Covering a molecule with small reduced density matrices: 6 electrons in 6 orbitals of oxamide with its O6–C4–N5–H9 dihedral at 0°

Oxamide (C₂H₄N₂O₂, SMILES NC(=O)C(N)=O, with its heavy atoms numbered from the left), with its O6–C4–N5–H9 dihedral at 0°. Bond lengths in Å: C4–N5 1.34; C4–O6 1.21. We keep 6 electrons in 6 localized RHF/6-31G orbitals, and freeze the other 40. Filled in the mean field: 1 = σ(C4–O6), 2 = σ(C4–N5), 3 = π(C4–O6). Empty: 4 = π*(N5–C4–O6), 5 = σ*(C4–N5), 6 = σ*(C4–O6).

H = Σ h_pq E_pq + ½ Σ (pq|rs)(E_pq E_rs − δ_qr E_ps), where E_pq = a_p†a_q + b_p†b_q, and a and b annihilate up and down electrons. Our bounds are for this finite model, defined by these rounded integrals, with h_pq = h_qp, (pq|rs) = (qp|rs) = (rs|pq) and all others zero. Repulsion integrals under 10 were replaced by their mean field. All energies are in millihartree.
h11 = −4156, h22 = −3325, h33 = −3011, h44 = −2607, h55 = −2167, h66 = −2523, h12 = −94, h15 = −33, h16 = 114, h25 = −264, h26 = −73, h34 = −52, h56 = −92
(11|11) = 893, (11|22) = 410, (11|33) = 632, (11|44) = 547, (11|55) = 460, (11|66) = 768, (22|22) = 798, (22|33) = 340, (22|44) = 478, (22|55) = 711, (22|66) = 435, (33|33) = 602, (33|44) = 487, (33|55) = 372, (33|66) = 584, (44|44) = 530, (44|55) = 502, (44|66) = 543, (55|55) = 693, (55|66) = 480, (66|66) = 718
(13|13) = 73, (14|14) = 25, (15|15) = 17, (16|16) = 179, (24|24) = 21, (25|25) = 166, (26|26) = 18, (34|34) = 135, (36|36) = 32, (45|45) = 34, (46|46) = 40, (56|56) = 30
(11|15) = −18, (11|16) = −88, (11|25) = 96, (11|26) = 30, (11|34) = 59, (22|15) = 26, (22|16) = 80, (22|25) = −43, (22|26) = −17, (22|34) = −92, (22|56) = 14, (33|16) = −94, (33|25) = 62, (33|26) = 21, (33|34) = 107, (44|16) = 19, (44|25) = 65, (44|34) = −25, (55|15) = 16, (55|16) = 81, (55|25) = −14, (55|26) = −13, (55|34) = −87, (66|15) = −13, (66|16) = −58, (66|25) = 99, (66|26) = 20, (66|34) = 39
(12|15) = 10, (12|16) = 11, (12|26) = 10, (12|56) = 13, (13|24) = −12, (13|36) = −12, (13|45) = −13, (13|46) = −46, (14|36) = −26, (14|45) = 11, (14|46) = 10, (15|26) = 10, (15|56) = 18, (16|25) = 30, (16|34) = −119, (16|56) = −10, (23|24) = −11, (23|45) = −13, (24|35) = −11, (24|45) = 18, (24|46) = 12, (25|34) = −23, (25|56) = −12, (26|34) = 10, (26|56) = 18, (35|45) = −15, (45|46) = 13

We want to raise a lower bound on the energy E of the lowest singlet by treating small clusters of orbitals exactly. Which clusters should they be, and how much does it matter that they agree where they overlap? The variational 2-RDM (two-electron reduced density matrix) lower bound, or bootstrap, is a semidefinite program. Its unknowns are the one- and two-body moments (expectation values), and it minimizes ⟨H⟩ under conditions that the true state meets. The moments that it finds, the minimizer, need not be those of any state. They can be taken real, and averaged over spin rotations and the changes of orbitals' signs that leave H unchanged. We start with the sum rules ⟨N⟩ = 6, ⟨E_pq N⟩ = 6⟨E_pq⟩ and ⟨S²⟩ = 0, and with ⟨O†O⟩ ≥ 0 for every O that removes two electrons (the P condition), adds two (Q) or moves one (G). At each step we try several further conditions, and keep the cheapest that gains at least two thirds as much as the best.

For orbital 1, say, α1 = a1†a1, β1 = b1†b1, α1′ = 1 − α1, n1 = E11, m1 = 2 − n1, S1 is its spin, and z1, s1 and d1 project on zero, single and double occupation. A configuration lists the number of electrons in each orbital. The upper bound comes from a truncated configuration-interaction (CI) trial state, here multireference CISD (up to two electrons moved from 222000 or 220200), at −13368.994. Its main configurations, with their weights rounded down, are 222000 96.3%, 220200 1.6%, 121101 0.76%, 202020 0.40%, 221100 0.32%, 022002 0.27%. We build several such states with the help of full CI, which is affordable here, and pick one with a small error. Full CI also guides the search, by showing how much is left to gain. Numbers are computed in floating point unless they are called proved. Proved bounds are rounded outwards. Unproved energies and gains can be off by 1 in their last digit, as we round them so that they add up. Working uses the printed numbers, an expectation value given without working uses the unrounded moments, and a 0 may be a small number rounded.

Step 1. P, Q and G give −13373.351, which leaves a gap of 4.357. We show a few of the moments, rounded, in units of 10⁻⁴. We mostly pick ones that differ a lot from the trial state's, or that a test below depends on.
moment | meaning | trial state | minimizer
m1n6 | holes in σ(C4–O6) times electrons in σ*(C4–O6) | 195 | 228
m2m3 | holes in σ(C4–N5) times holes in π(C4–O6) | 10 | 96
m2n4 | holes in σ(C4–N5) times electrons in π*(N5–C4–O6) | 13 | 95
m3n6 | holes in π(C4–O6) times electrons in σ*(C4–O6) | 99 | 145
E52² | a pair from σ(C4–N5) to σ*(C4–N5) | −1279 | −1402
E32E54 | electrons from σ(C4–N5) to π(C4–O6) and from π*(N5–C4–O6) to σ*(C4–N5) | 92 | 170
E61E43 | electrons from σ(C4–O6) to σ*(C4–O6) and from π(C4–O6) to π*(N5–C4–O6) | 1607 | 1673
Against the trial state, the minimizer changes the terms of H that move no electrons by +6.68. Among the others, it saves most on moving a pair from σ(C4–N5) to σ*(C4–N5) (−2.05), then two electrons from σ(C4–O6) and π(C4–O6) to π*(N5–C4–O6) and σ*(C4–O6) (−1.84), then a pair from σ(C4–O6) to σ*(C4–O6) (−1.65).
With K = n4 + n5 + n6 electrons excited, ⟨K(K − 1)⟩/⟨K⟩ would be 1 for double excitations alone. It is 0.99 in the trial state and 1.34 in the minimizer, whose excitations come in larger bunches.

Erdahl's T1 condition is ⟨O†O + OO†⟩ ≥ 0 for any sum O of products of three annihilators. The three-body terms cancel. T2 is like T1, but for products of a creator followed by two annihilators. The negative eigenvalues of the whole T1 matrix, over spin orbitals, add up to −631 in those units, with most weight on products of the orbitals 245 (17%), 136 (14%), 256 (6%) and 134 (5%). Those of T2 add up to −2852, led by 3†25 (6%), 4†16 (4%), 2†24 (3%) and 4†34 (3%).

To find the numbered tests, we scan thousands of simple inequalities at the minimizer, and pick a few that it breaks, favouring short ones with a large estimated gain.

(1) This tests the amplitude for moving two electrons from σ(C4–N5) and π*(N5–C4–O6) to π(C4–O6) and σ*(C4–N5) with the T2 operators u = E32a5, v = E42a5 and w = E45a5, writing (u,v) for ⟨u†v + vu†⟩.
(u,u) = ⟨m2 − ½ m2m3 − ½ m2n5 + ½ m3n5 − 2 S2·S3⟩ = 113 − ½(96) − ½(218) + ½(57) − 2(−6) = −3.5, which is already impossible
(v,v) = ⟨n5 + ½ m2n4 − ½ m2n5 − ½ n4n5 − 2 S2·S4⟩ = 111 + ½(95) − ½(218) − ½(56) − 2(2) = 17.5
(w,w) = ⟨½ n4 + d5 − ½ n4n5⟩ = ½(507) + 55 − ½(56) = 280.5
(u,v) = ⟨−½ E43n5 + E42E23⟩ = −½(−8) + 2 = 6
(u,w) = ⟨½ E32E54⟩ = ½(170) = 85
(v,w) = ⟨½ E52n5 + ½ E42E54⟩ = ½(−2) + ½(−34) = −18
For O = 3u − v − w, (O,O) = 9(−3.5) + 17.5 + 280.5 − 6(6) − 6(85) + 2(−18) = −315.5, which is impossible. The trial state gives 102.

(2) An odd number of electrons in σ(C4–O6), π(C4–O6) and σ*(C4–O6) leaves a net spin. With Y = m1 + m3 − n6 − 1 and T = S1 + S3 + S6, Y + 2Tz is odd, so its square is at least 1, and averaging over rotations gives 3Y² + 4T² ≥ 3.
⟨Y²⟩ = ⟨1 − m1 − m3 + 3 n6 + 2 z1 + 2 z3 + 2 d6 + 2 m1m3 − 2 m1n6 − 2 m3n6⟩ = 10000 − 155 − 512 + 3(163) + 2(36) + 2(198) + 2(40) + 2(96) − 2(228) − 2(145) = 9816
⟨T²⟩ = ⟨¾ s1 + ¾ s3 + ¾ s6 + 2 S1·S3 + 2 S1·S6 + 2 S3·S6⟩ = ¾(83) + ¾(116) + ¾(82) + 2(−33) + 2(−52) + 2(25) ≈ 91
⟨3Y² + 4T² − 3⟩ = 3(9816) + 4(91) − 30000 = −188, which is impossible. The trial state gives 24.3.

We can ask that a few orbitals have a positive reduced density matrix, with only the electron numbers and spins that the other orbitals can complete. Its higher moments are new unknowns, shared with any other condition on those orbitals.
A condition's cost is its number of Lagrange multipliers: one for an equation or inequality, and r(r + 1)/2 for each spin block with r rows, which makes 2034 for P, Q and G. Its least eigenvalue is that of its matrix at the current minimizer, in the moments' units, with a row for each distinct product of operators. Its gain is the rise in the bound when we add it and solve again. A density matrix has a row for each allowed state. Higher moments are chosen to make the least eigenvalue as large as possible, even where kept conditions share them.
We rank the small sets of orbitals by an estimate of their gain, and try the leading ones and a few others. Once we have kept two sets of four orbitals, we rank only sets of three, and try a set of four only if a test points to it or it was a runner-up in the last step.
condition | cost | least eigenvalue | gain
density matrix of {1,3,4} | 105 | −0.36 | 0.046
density matrix of {1,3,6} | 105 | −0.96 | 0.367
density matrix of {1,4,6} | 105 | −0.92 | 0.388
density matrix of {2,3,5} | 105 | −1.3 | 0.877
density matrix of {2,4,5} | 105 | −0.78 | 0.677
density matrix of {1,2,5,6} | 860 | −0.50 | 1.619
density matrix of {2,3,4,5} | 860 | −0.71 | 1.614
We keep the density matrix of {1,2,5,6}, and the gap falls to 2.738.

T2′ extends T2 by letting each of its two squares add its own single annihilators, on any of the same orbitals, to O. Braces limit O to some orbitals. Doublet or quartet limits O to that spin. An independent density matrix keeps its higher moments to itself, which matters only if it has two or more orbitals in common with another. Three-positivity is ⟨O†O⟩ ≥ 0 for every O with terms of degree one and three, with the three-body moments as new unknowns.
How much of that density matrix was needed? Each of these follows from it, and is tried in its place.
condition | cost | least eigenvalue | gain | part of its gain
T1 on {1,2,5,6} | 220 | −11 | 0.641 | 40%
quartet T2 on {1,2,5,6} | 300 | −9.1 | 0.513 | 32%
density matrices of {1,2,5}, {1,2,6}, {1,5,6} and {2,5,6} | 420 | −0.85 | 0.591 | 37%
independent density matrices of {1,2,5}, {1,2,6}, {1,5,6} and {2,5,6} | 420 | – | 0.526 | 32%
T2′ on {1,2,5,6} | 2928 | −21 | 1.280 | 79%
T1 on {1,2,5,6} plus T2′ on {1,2,5,6} | 3148 | – | 1.313 | 81%
three-positivity on {1,2,5,6} | 5732 | −19 | 1.517 | 94%

Step 2.
moment | meaning | trial state | minimizer
m2m3 | holes in σ(C4–N5) times holes in π(C4–O6) | 10 | 130
m2n4 | holes in σ(C4–N5) times electrons in π*(N5–C4–O6) | 13 | 133
m3n6 | holes in π(C4–O6) times electrons in σ*(C4–O6) | 99 | 168
S3·S6 | spin correlation of π(C4–O6) and σ*(C4–O6) | 17 | 29
E61² | a pair from σ(C4–O6) to σ*(C4–O6) | −1052 | −1131
⟨K(K − 1)⟩/⟨K⟩ is 1.38, against 0.99 in the trial state.

(3) This tests the spins and occupations of σ(C4–O6), π(C4–O6) and σ*(C4–O6) with the T1 operators u = a1b3a6 and v = a1a3b6.
(u,u) = ⟨α1β3α6 + α1′β3′α6′⟩ = ⟨½ n6 + ¼ m1m3 − ¼ m1n6 − ¼ m3n6 − ⅓ S1·S3 + ⅓ S1·S6 − ⅓ S3·S6⟩ = ½(159) + ¼(99) − ¼(222) − ¼(168) − ⅓(−23) + ⅓(−51) − ⅓(29) = −12.25, which is already impossible
(v,v) = ⟨α1α3β6 + α1′α3′β6′⟩ = ⟨½ n6 + ¼ m1m3 − ¼ m1n6 − ¼ m3n6 + ⅓ S1·S3 − ⅓ S1·S6 − ⅓ S3·S6⟩ = ½(159) + ¼(99) − ¼(222) − ¼(168) + ⅓(−23) − ⅓(−51) − ⅓(29) ≈ 6.4
(u,v) = ⟨−a3†b6†b3a6⟩ = ⟨⅔ S3·S6⟩ = ⅔(29) ≈ 19.3
For O = 2u − v, (O,O) = 4(−12.25) + 6.4 − 4(19.3) ≈ −120, which is impossible. The trial state gives 7.

(4) W = 3 S1·S6 − 5 S3·S6 vanishes unless σ*(C4–O6) has an unpaired electron. If only orbital 1 has one too, W ≥ −9/4, and if only 3 has, W ≥ −5/4. If both have, W is −½ in the quartet and −3 or 4 in the doublets. So W ≥ −3 s6.
⟨3 s6 + 3 S1·S6 − 5 S3·S6⟩ = 3(77) + 3(−51) − 5(29) = −67, which is impossible. The trial state gives 12.6.

condition | cost | least eigenvalue | gain if independent | gain
density matrix of {1,3,6} | 105 | −1.6 | 0.351 | 0.385
density matrix of {2,3,5} | 105 | −1.6 | 0.739 | 0.754
density matrix of {3,4,6} | 105 | −1.7 | – | 0.552
density matrix of {3,5,6} | 105 | −1.2 | 0.096 | 0.098
density matrix of {1,3,4,6} | 860 | −0.89 | 1.169 | 1.185
density matrix of {2,3,4,5} | 860 | −0.97 | 1.111 | 1.113
We keep the density matrix of {1,3,4,6}, and the gap falls to 1.553.

Step 3.
moment | meaning | trial state | minimizer
m2m3 | holes in σ(C4–N5) times holes in π(C4–O6) | 10 | 84
m3n5 | holes in π(C4–O6) times electrons in σ*(C4–N5) | 8 | 78
n4n5 | electrons in π*(N5–C4–O6) times electrons in σ*(C4–N5) | 8 | 77
E52² | a pair from σ(C4–N5) to σ*(C4–N5) | −1279 | −1339
E32E54 | electrons from σ(C4–N5) to π(C4–O6) and from π*(N5–C4–O6) to σ*(C4–N5) | 92 | 151
⟨K(K − 1)⟩/⟨K⟩ is 1.20, against 0.99 in the trial state.

The negative eigenvalues of T1 add up to −246, led by 245 (15%), 235 (14%), 234 (8%) and 345 (7%). Those of T2 add up to −1199, led by 4†25 (6%), 3†25 (6%), 4†34 (6%) and 3†24 (5%).

(5) This tests the amplitude for moving two electrons from σ(C4–N5) and π*(N5–C4–O6) to π(C4–O6) and σ*(C4–N5) with the T2 operators u = E45a2, v = E32a2 and w = E35a2.
(u,u) = ⟨n5 + ½ m2n4 − ½ m2n5 − ½ n4n5 − 2 S4·S5⟩ = 103 + ½(84) − ½(200) − ½(77) − 2(1) = 4.5
(v,v) = ⟨½ m3 + z2 − ½ m2m3⟩ = ½(478) + 49 − ½(84) = 246
(w,w) = ⟨m2 − ½ m2m3 − ½ m2n5 + ½ m3n5 − 2 S3·S5⟩ = 107 − ½(84) − ½(200) + ½(78) − 2(−2) = 8
(u,v) = ⟨½ E32E54⟩ = ½(151) = 75.5
(u,w) = ⟨½ E43m2 + E53E45⟩ = ½(−28) + 16 = 2
(v,w) = ⟨−½ E52m2 + ½ E53E32⟩ = −½(−3) + ½(50) = 26.5
For O = 3u − v + w, (O,O) = 9(4.5) + 246 + 8 − 6(75.5) + 6(2) − 2(26.5) = −199.5, which is impossible. The trial state gives 107.

condition | cost | least eigenvalue | gain if independent | gain
density matrix of {2,3,5} | 105 | −0.74 | 0.257 | 0.293
density matrix of {2,3,6} | 105 | 0.11 | 0.000 | 0.000
density matrix of {2,4,5} | 105 | −0.60 | 0.256 | 0.302
density matrix of {3,4,5} | 105 | −0.60 | 0.116 | 0.158
density matrix of {2,3,4,5} | 860 | −0.68 | 0.632 | 0.642
We keep the density matrix of {2,3,4,5}, and the gap falls to 0.911.

In one more step we solve with 4 conditions, but the one that we would keep narrows the gap by under 1%. We stop without it.

These three additions cost 2580. Leaving out each addition in turn would lose 1.347, 0.714 and 0.642. For comparison, P, Q and G would leave 2.401 with the density matrices of all triples at a cost of 2100, or 1.010 with all of T1 at a cost of 2695, or 0.439 with all of T2′ at a cost of 30201.

For the conditions that we kept, the Lagrange multipliers write H as a constant plus terms with nonnegative expectation values (a sum-of-squares certificate, too long to print). Rounding them and the trial state, checking in exact arithmetic and rounding the result outwards proves −13369.906 ≤ E ≤ −13368.994.
Evaluating the certificate in the trial state shows where the remaining gap is, rounded so as to add up: 0.038 in P, 0.056 in Q, 0.550 in G, 0.082 in the density matrix of {1,2,5,6}, 0.125 in the density matrix of {1,3,4,6} and 0.060 in the density matrix of {2,3,4,5}. Full CI gives −13369.357, so 0.363 of the gap is the trial state's own error.